A two-electron CdSe quantum dot in a magnetic field

Two electrons move in a continuous plane with ħω₀ = 3 meV of parabolic confinement and a perpendicular field of 7 T. CdSe is modelled by one band with m* = 0.13, dielectric constant 9.5 and |g*| = 0.7, taking 1 hartree = 27211.4 meV and μ_B = 0.057884 meV/T as exact. Is the ground state a singlet or a triplet?

Bounds on ε, on energies and on the fields at which levels change order are rounded outwards (lower ones down, upper ones up). Percentages come from the printed bounds.

In meV, ½ħω_c = 0.057884 × 7/0.13 = 3.11683, ħω = √(3² + 3.11683²) = 4.32604, and the effective hartree is 27211.4 × 0.13/9.5² = 39.1965. So the relative motion is p² + r²/4 + λ/r with λ = √(39.1965/4.32604) = 3.01008. If λ/r raises its lowest level of angular momentum m by ε, the energy is 4.32604(2 + m + ε) − 3.11683m, less 0.7 × 0.057884 × 7 = 0.28363 for the triplets of odd m. Only m ≥ 0 can win.

In the free state, Bazley gives ε ≥ min(λ/⟨r⟩, 2), and first order ε ≤ λ⟨r⟩/(2m + 1). The tangent 1/r ≥ 3/2a − r²/2a³ leaves an oscillator.
m | ⟨r⟩ | Bazley | a | tangent | first order
0 | √(π/2) | 2.000 | 2 | 2.2576 + 1(√0.2475 − 1), so 1.755 | 3.773
1 | (3/2)√(π/2) | 1.601 | 2.3 | 1.9631 + 2(√0.5052 − 1), so 1.384 | 1.887
2 | (15/8)√(π/2) | 1.280 | 2.7 | 1.6723 + 3(√0.6941 − 1), so 1.171 | 1.415
3 | (35/16)√(π/2) | 1.097 | 3 | 1.50504 + 4(√0.77703 − 1), so 1.031 | 1.179

Now let f be that state times n powers of r. Rayleigh–Ritz gives upper bounds, and the inner projection λ/r ≥ λ|g⟩⟨g|r|g⟩⁻¹⟨g|, on the functions g = (free Hamiltonian − energy)f, gives lower ones.
m | at λ = 0 | simple bounds | n = 8
0 | 8.652 | [17.304, 24.975] | [18.70508, 18.70509]
1 | 9.578 | [16.503, 17.741] | [16.72259, 16.72260]
2 | 11.071 | [16.607, 17.192] | [16.80304, 16.80305]
3 | 11.996 | [16.741, 17.097] | [16.89507, 16.89508]
The tangent at a = 3.3 puts m = 4 above 17.229 even with the Zeeman term, and rises by about 0.83 for each further m. So the ground state is the m = 1 triplet, with the m = 2 singlet 0.08044 to 0.08046 meV higher. Of the listed m, the simple bounds would leave m = 1, 2 and 3 open.

The first five m have these energies at other fields, where a higher m may lie lower.
B (T) | ħω | λ | m = 0 | m = 1 | m = 2 | m = 3 | m = 4
0 | √(9 + 0²) = 3.000 | 3.615 | [13.949, 13.950] | [14.821, 14.822] | [16.717, 16.718] | [19.048, 19.049] | [21.595, 21.596]
1.75 | √(9 + 0.7792²) = 3.100 | 3.556 | [14.317, 14.318] | [14.378, 14.379] | [15.640, 15.641] | [17.207, 17.208] | [19.136, 19.137]
3.5 | √(9 + 1.5584²) = 3.3806 | 3.405 | [15.345, 15.346] | [14.667, 14.668] | [15.434, 15.435] | [16.395, 16.396] | [17.873, 17.874]
10.5 | √(9 + 4.675²) = 5.555 | 2.656 | [22.899, 22.900] | [19.769, 19.770] | [19.411, 19.412] | [18.900, 18.901] | [19.562, 19.563]
14 | √(9 + 6.234²) = 6.918 | 2.380 | [27.383, 27.384] | [23.209, 23.210] | [22.546, 22.547] | [21.566, 21.567] | [22.092, 22.093]
21 | √(9 + 9.3505²) = 9.8200 | 1.998 | [36.522, 36.523] | [30.459, 30.460] | [29.396, 29.397] | [27.675, 27.676] | [28.116, 28.117]

These selected pairs of levels provably change order:
m | n | between (T) | width/upper end | time
0 and 1 | 2 | 1.15 and 5.88 | 80% | 0.36 s
0 and 1 | 3 | 1.882 and 1.898 | 0.84% | 0.23 s
0 and 1 | 4 | 1.88886 and 1.88892 | 0.0032% | 0.23 s
0 and 1 | 6 | 1.88888 and 1.88889 | 0.00053% | 0.21 s
1 and 3 | 8 | 7.49972 and 7.49973 | 0.00013% | 0.26 s
1 and 2 | 8 | 7.54335 and 7.54336 | 0.00013% | 0.26 s